The 4dδ level of OLi¹⁰⁺ at R = 5 bohr

An electron in ℝ³ has H = −½Δ − 8/r_A − 3/r_B in atomic units, with A and B fixed 5 apart. In ξ = (r_A+r_B)/5 and η = (r_B−r_A)/5, 4dδ has axial angular momentum m = 2, one node in ξ and no node in η. We enclose the 4dδ eigenvalue E.

Bounds are rounded outwards (lower ones down, upper ones up). Gaps and percentages come from the printed numbers, unless stated otherwise.

At R = 0 the level is the 4d state of charge 11, at −121/32. At large R, 4dδ becomes A's n = 4 parabolic state with n₁ = 1, n₂ = 0, at −2. The multipole series −2 − 3/R + 9/(4R²) + 27/(8R³) estimates −2.483, without proof.

With E = −(2/25)p², 2r_Ar_B(H−E) splits into
X = −∂(ξ²−1)∂ + 4/(ξ²−1) + p²(ξ²−1) − 55ξ on ξ > 1 and Y = −∂(1−η²)∂ + 4/(1−η²) + p²(1−η²) − 25η on |η| < 1.
Let α be X's second eigenvalue, and β Y's lowest. Both grow with p, and they cancel at the p of 4dδ. So any p and λ with α ≥ λ ≥ −β prove E ≥ −(2/25)p², and the reverse inequalities prove the reverse.

For a lower bound take p = 5.61 and λ = −12.3, and put ν = 55/2p = 250/51 and x = 11.22(ξ−1). Expand in Laguerre functions, f = x e^(−x/2) Σ cₖLₖ⁽²⁾(x), whose squared norms go as the binomials C(k+2,2). X is the diagonal 22.44(k+3/2) − ν(ν−1) − 55, plus D†D with D = x d/dx + x/2 − 199/51, minus 22.44/(x+22.44). D†D is a sum of squares that link neighbouring k. The last term is −1 plus more squares, since f²x/(x+22.44) is the minimum of (f−d)² + xd²/22.44 over a second series d with coefficients dₖ. Dropping the squares that reach k ≥ 3 can only lower X + 12.3. It leaves a diagonal tail ≥ 38.1 and this form, exact in the proof and rounded here:
−29.17c₀² − 20.18c₁² + 94.28c₂² + (2.902c₀ + 3c₁)² + 3(1.902c₁ + 4c₂)² + (c₀ − d₀)² + 3(c₁ − d₁)² + 6(c₂ − d₂)² + 0.1337(d₀ − d₁)² + 0.5348(d₁ − d₂)².
Gaussian elimination, here and below on the exact form, gives the pivots 1.13 (d₀), −20.6 (c₀), 3.65 (d₁), 3.80 (c₁), 6.40 (d₂), 9.44 (c₂). Each negative one counts an eigenvalue under λ, and with one negative pivot, α ≥ −12.3.

On series Σ (2l+1)uₗPₗ⁽²⁾(η) of associated Legendre functions, Y − 12.3 has the form Σ C(l+2,4)[(2l+1)(l²+l−37.3)uₗ² + 25(l+3)(uₗ−uₗ₊₁)² + 31.4721(l+3)(l+4)(uₗ−uₗ₊₂)²/(2l+3)]. Dropping the squares that reach l ≥ 10 leaves a tail ≥ 72.7 and this symmetric 8×8 band matrix:
l | diagonal | to l+1 | to l+2 | pivot
2 | 103.4 | −125 | −134.9 | 103
3 | 723.8 | −750 | −734.3 | 573
4 | 3578 | −2625 | −2403 | 1946
5 | 13650 | −7000 | −6101 | 5304
6 | 42649 | −15750 | −13218 | 13924
7 | 114353 | −31500 | −25659 | 46127
8 | 226347 | −57750 | – | 137786
9 | 413838 | – | – | 339875
With no negative pivot, β ≥ 12.3 and E ≥ −(2/25)(5.61)² ≥ −2.518.

For an upper bound keep every square, but set the coefficients with k ≥ 3 or l ≥ 10 to zero, which can only raise α and β. At p = 5.58, λ = −12.5 and ν = 1375/279, X + 12.5 gives
−29.38c₀² − 21.18c₁² + 91.56c₂² + (2.928c₀ + 3c₁)² + 3(1.928c₁ + 4c₂)² + 6(0.9283c₂)² + (c₀ − d₀)² + 3(c₁ − d₁)² + 6(c₂ − d₂)² + 0.1344(d₀ − d₁)² + 0.5376(d₁ − d₂)² + 1.344d₂²,
with pivots 1.13 (d₀), −20.7 (c₀), 3.66 (d₁), 3.16 (c₁), 7.74 (d₂), −19.6 (c₂), so α < −12.5. Y − 12.5 gives Σ C(l+2,4)[(2l+1)(l²+l−37.5)uₗ² + 25(l+3)(uₗ−uₗ₊₁)² + 31.1364(l+3)(l+4)(uₗ−uₗ₊₂)²/(2l+3)], which is about −5045 at (u₂, u₃, u₄, u₅, u₆, u₇, u₈, u₉) = (100, 56, 26, 11, 4, 1, 0, 0). So β < 12.5 and E < −2.490.

Keeping N Laguerre and L Legendre terms, and tuning p, gives these bounds on E. The spreads are the distances between the two bounds on α, and on β, at the true p.
N | L | α spread | β spread | lower | upper | gap/(−E) | time
0 | 0 | – | – | −5.48 | none | – | 6 ms
3 | 2 | 0.04 | 37 | −4.60 | −2.09 | 100% | 8 ms
3 | 4 | 0.04 | 14 | −3.38 | −2.43 | 38% | 7 ms
3 | 6 | 0.04 | 1 | −2.575 | −2.499 | 3.0% | 9 ms
3 | 8 | 0.04 | 0.03 | −2.5066 | −2.5034 | 0.13% | 7 ms
4 | 10 | 1×10⁻⁶ | 0.0002 | −2.504046 | −2.504034 | 0.00048% | 8 ms
4 | 12 | 1×10⁻⁶ | 1×10⁻⁶ | −2.50403517 | −2.50403505 | 4.8×10⁻⁶% | 9 ms
The first row, with no squares, solves 10p + 27.5/p − 756.25/p² = 75. With long cuts but one whole group of squares omitted, the bound is −3.66 without p²(1−η²) (46% too low), −2.87 without 25(1−η) (15% too low), −2.79 without D†D (11% too low) and −2.5123 without the differences of the dₖ (0.33% too low). The estimate −2.483 was 0.84% too high.

Uncertified, the eigenfunctions of X and Y for 4dδ have ⟨ξ⟩ = 1.480, ⟨ξ²⟩ = 2.310, ⟨η⟩ = 0.740 and ⟨η²⟩ = 0.570. So ⟨1/r_A⟩ = (2/5)(1.480 + 0.740)/(2.310 − 0.570) = 0.510, ⟨1/r_B⟩ = (2/5)(1.480 − 0.740)/(2.310 − 0.570) = 0.170. Their unrounded values give ⟨−½Δ⟩ = 2.09 and, by the virial theorem, dE/dR = 0.083.

Changing B's charge at R = 5, cuts that reach a gap of 0.01% before rounding give:
Z_B | p | N | L | E
0 | 5.0 | 3 | 9 | [−2.0002, −1.9999]
0.75 | 5.2 | 3 | 9 | [−2.1251, −2.1248]
1.5 | 5.3 | 4 | 9 | [−2.2507, −2.2505]
2.25 | 5.5 | 4 | 9 | [−2.3771, −2.3768]
3 | 5.6 | 4 | 9 | [−2.5042, −2.5040]
3.75 | 5.7 | 4 | 9 | [−2.6321, −2.6319]
4.5 | 5.9 | 4 | 9 | [−2.7608, −2.7606]